An electron in a spherical shell with a metal core: local-energy bounds

In effective atomic units, H = −½∇² − 1/(r² − 4) acts in the 3D continuum region 2 < r < 4, with ψ = 0 on both walls. The potential is the attraction to the electron's image in a grounded metal core. Bound E, the lowest level with ℓ = 2, from both sides. Levels are counted within that sector.

Bounds are rounded outwards (lower ones down, upper ones up). Gaps come from the printed numbers.

Put r = 2 + 2x and write the radial function as f(x)/r. On 0 < x < 1,
  Hf = [−(2x + 5x² + 4x³ + x⁴)f″ − (2 − 8x − 4x²)f]/(16x + 40x² + 32x³ + 8x⁴).
The boundary conditions are f(0) = 0 and f(1) = 0. If f > 0 inside, E lies between the extremes of the local energy e = Hf/f (Barta). For e to stay finite, f needs f″(0) = −f′(0) and f″(1) = 0.

For f = a₀ + a₁x + a₂x² + a₃x³ + a₄x⁴ that means a₀ = 0, a₁ + 2a₂ = 0, a₀ + a₁ + a₂ + a₃ + a₄ = 0 and a₂ + 3a₃ + 6a₄ = 0, so f = 6x − 3x² − 7x³ + 4x⁴ = x(1 − x)(6 + 3x − 4x²). Then e = (84 + 160x + 89x² + 16x³)/(48 + 144x + 124x² − 8x³ − 52x⁴ − 16x⁵), which is least near x = 0.62 and greatest at x = 0, so 1.272 ≤ E ≤ 1.75.

Degree 6 allows:
  f = x(1 − x)(34 + 17x − 4x² − 29x³ + 12x⁴) = 34x − 17x² − 21x³ − 25x⁴ + 41x⁵ − 12x⁶,
  f′ = 34 − 34x − 63x² − 100x³ + 205x⁴ − 72x⁵,
  f″ = −34 − 126x − 300x² + 820x³ − 360x⁴,
  (16x + 40x² + 32x³ + 8x⁴)·Hf = 728x² + 1408x³ + 212x⁴ − 2420x⁵ − 928x⁶ + 688x⁷ + 312x⁸,
  e = (182 + 534x + 587x² − 18x³ − 250x⁴ − 78x⁵)/(136 + 408x + 426x² + 48x³ − 240x⁴ − 120x⁵ + 38x⁶ + 24x⁷).
Expand both polynomials in x^j(1 − x)^(7 − j):
j | numerator | denominator | ratio
0 | 182 | 136 | 1.3382
1 | 1808 | 1360 | 1.3294
2 | 7613 | 5730 | 1.3286
3 | 17297 | 13058 | 1.3246
4 | 22598 | 17132 | 1.3191
5 | 16766 | 12684 | 1.3218
6 | 6435 | 4800 | 1.3406
7 | 957 | 720 | 1.3292
The denominators are positive, so f has no other zero and e is a weighted mean of the ratios. Rows 4 and 6, rounded outwards, prove 1.3190 ≤ E ≤ 1.3407. Subdivision sharpens that to 1.3242 ≤ E ≤ 1.3383, with e least near x = 0.47.

The next level in the sector is Δ ≈ 3.63 higher. Polynomials fitted to flatten e about a numerical solution's energy, checked exactly, give:
degree | lower | upper | gap/Δ | seconds
6 | 1.3222 | 1.3302 | 0.0022 | 0.008
8 | 1.3256 | 1.3271 | 4.1e-4 | 0.01
10 | 1.326304 | 1.326361 | 1.6e-5 | 0.02
12 | 1.3263307 | 1.3263336 | 8.0e-7 | 0.02

At E ≈ 1.3263 the eigenfunction's series begins x − 0.5x² − 0.602x³ − 0.799x⁴ + 1.38x⁵, and f/34 begins x − 0.5x² − 0.618x³ − 0.735x⁴ + 1.21x⁵. The printed f of degree 6 has ⟨r⟩ ≈ 2.988, against 2.988 for the eigenfunction (both uncertified). Its bounds are 0.0039 Δ apart, while its mean energy is only 1.5e-7 Δ above E (from unrounded values).

The sector's lowest level of H + gr² is concave in g, with slope ⟨r²⟩. Local-energy bounds put it above 1.41683 at g = 0.01, above 1.23557 at g = −0.01 and below 1.32634 at g = 0. The two chords give 9.049 ≤ ⟨r²⟩ ≤ 9.077.